A particle in a polyiamond of 22 triangles

▲A ·· ·· ·· ▲B ·· ··
▼C ▲D ▼E ▲F ▼G ▲H ▼I
▲J ▼K ▲L ▼M ▲N ▼O ▲P
▼Q ·· ▼R ▲S ▼T ▲U ▼V

These equilateral triangles of side 1 are joined along their common edges. Bound the lowest eigenvalue λ₁ of the continuum −∇² with hard walls. Which corners limit the accuracy?

Bounds are rounded outwards (lower ones down, upper ones up), and the tabulated levels μ are rounded down. Gaps come from the printed bounds.

The area is 11√3/2, so Faber–Krahn gives λ₁ ≥ 1.907. Along the three lattice directions, chord lengths ℓ are at most (4, 4, 3) in D, K and L; (4, 3, 3) in E, F, G, H, M, N, O, R and S; (3, 3, 3) in T. Each chord costs at least π²/ℓ², |∇ψ|² is 2/3 of the three squared derivatives' sum, and no triangle, listed or not, has a smaller Σ1/ℓ² than the first, so λ₁ ≥ (2π²/3)(1/16 + 1/16 + 1/9) ≥ 1.553.

Crouzeix–Raviart functions are linear on each triangle and match only at edge midpoints. Their lowest level μ obeys μu = 16u − 4s, where s sums u over the other edges of an edge's two triangles. By Collatz–Wielandt, the largest s/u for any positive u on the 25 inner edges bounds μ from below:

edge | u | s | s/u ≤
AC | 8 | 26 | 3.250
BG | 36 | 67 + 57 = 124 | 3.445
CD | 26 | 8 + 36 + 45 = 89 | 3.424
DE | 36 | 26 + 45 + 54 = 125 | 3.473
DK | 45 | 26 + 36 + 33 + 59 = 154 | 3.423
EF | 54 | 36 + 67 + 84 = 187 | 3.463
FG | 67 | 36 + 54 + 84 + 57 = 231 | 3.448
FM | 84 | 54 + 67 + 80 + 88 = 289 | 3.441
GH | 57 | 36 + 67 + 34 + 61 = 198 | 3.474
HI | 34 | 57 + 61 = 118 | 3.471
HO | 61 | 57 + 34 + 75 + 44 = 210 | 3.443
JK | 33 | 45 + 10 + 59 = 114 | 3.455
JQ | 10 | 33 | 3.300
KL | 59 | 45 + 33 + 80 + 47 = 205 | 3.475
LM | 80 | 84 + 59 + 47 + 88 = 278 | 3.475
LR | 47 | 59 + 80 + 24 = 163 | 3.469
MN | 88 | 84 + 80 + 75 + 67 = 306 | 3.478
NO | 75 | 61 + 88 + 67 + 44 = 260 | 3.467
NT | 67 | 88 + 75 + 36 + 34 = 233 | 3.478
OP | 44 | 61 + 75 + 17 = 153 | 3.478
PV | 17 | 44 + 15 = 59 | 3.471
RS | 24 | 47 + 36 = 83 | 3.459
ST | 36 | 67 + 24 + 34 = 125 | 3.473
TU | 34 | 67 + 36 + 15 = 118 | 3.471
UV | 15 | 17 + 34 = 51 | 3.400

So μ ≥ 16 − 4×233/67 = 140/67, from NT. Liu's bound 1/λ₁ ≤ 1/μ + (0.1893h)² allows for what such functions miss on triangles of side h. With h = 1 it gives λ₁ ≥ 1.943. From above, take a continuous piecewise linear ψ with these values on the lattice with h = 1/2, where dots lie on the wall:

     ·               ·
   ·   ·           ·   ·
 ·   1   ·   ·   ·   4   ·   ·   ·
   ·   3   7  10  12  10   4   ·
     ·   7  14  18  17  11   ·
   ·   4  10  17  20  17   9   ·
 ·   1   ·  10  16  16  12   5   ·
   ·   ·   ·   7   9   8   5   ·
     ·       ·   ·   ·   ·   ·

With Σψ² = 3590 and Σψψ′ = 9074 over neighbouring pairs, λ₁ ≤ 32(10770 − 9074)/(10770 + 9074) ≤ 2.735. On finer meshes, the same two methods give:

h | edges | μ | lower | upper | gap/upper | time
1/2 | 116 | 2.3936 | 2.343 | 2.726 | 14% | 8 ms
1/4 | 496 | 2.477 | 2.463 | 2.588 | 4.8% | 10 ms
1/8 | 2048 | 2.5068 | 2.503 | 2.545 | 1.7% | 40 ms
1/16 | 8320 | 2.517 | 2.516 | 2.532 | 0.63% | 0.4 s (also bounding λ₂ to λ₅)

The finest mesh also proves λ₂ ≥ ρ = 5.47. For a normalized trial state u of energy Λ < ρ and a field σ with div σ = −Λu, let η² = ∫|σ − ∇u|². Lehmann–Goerisch gives 1/λ₁ ≤ 1/Λ + ρη²/(Λ²(ρ − Λ)).

degree | triangles | η² | lower | upper Λ | gap/upper | time
2 | 88 | 0.024 | 2.497 | 2.542 | 1.8% | 20 ms
4 | 88 | 0.0052 | 2.5173 | 2.5270 | 0.38% | 20 ms
2 | 208, graded | 0.0041 | 2.5198 | 2.52748 | 0.30% | 10 ms
4 | 328, graded | 2.6×10⁻⁵ | 2.523691 | 2.523740 | 0.0019% | 40 ms

At a corner of angle θ, ψ grows as r to the power 180°/θ. With degree 4 and no grading, the small triangles that touch singular corners hold these shares of η²:

corner shared by | angle | exponent | share
JKLQR | 300° | 3/5 | 54.7%
BEFG | 240° | 3/4 | 15.2%
HIOP | 240° | 3/4 | 13.5%
BGHI | 240° | 3/4 | 8.3%
CDJK | 240° | 3/4 | 5.4%
ACDE | 240° | 3/4 | 2.4%
RS | 120° | 3/2 | 0.1%
the other four together | – | – | 0.2%

The rest of the mesh holds 0.2%.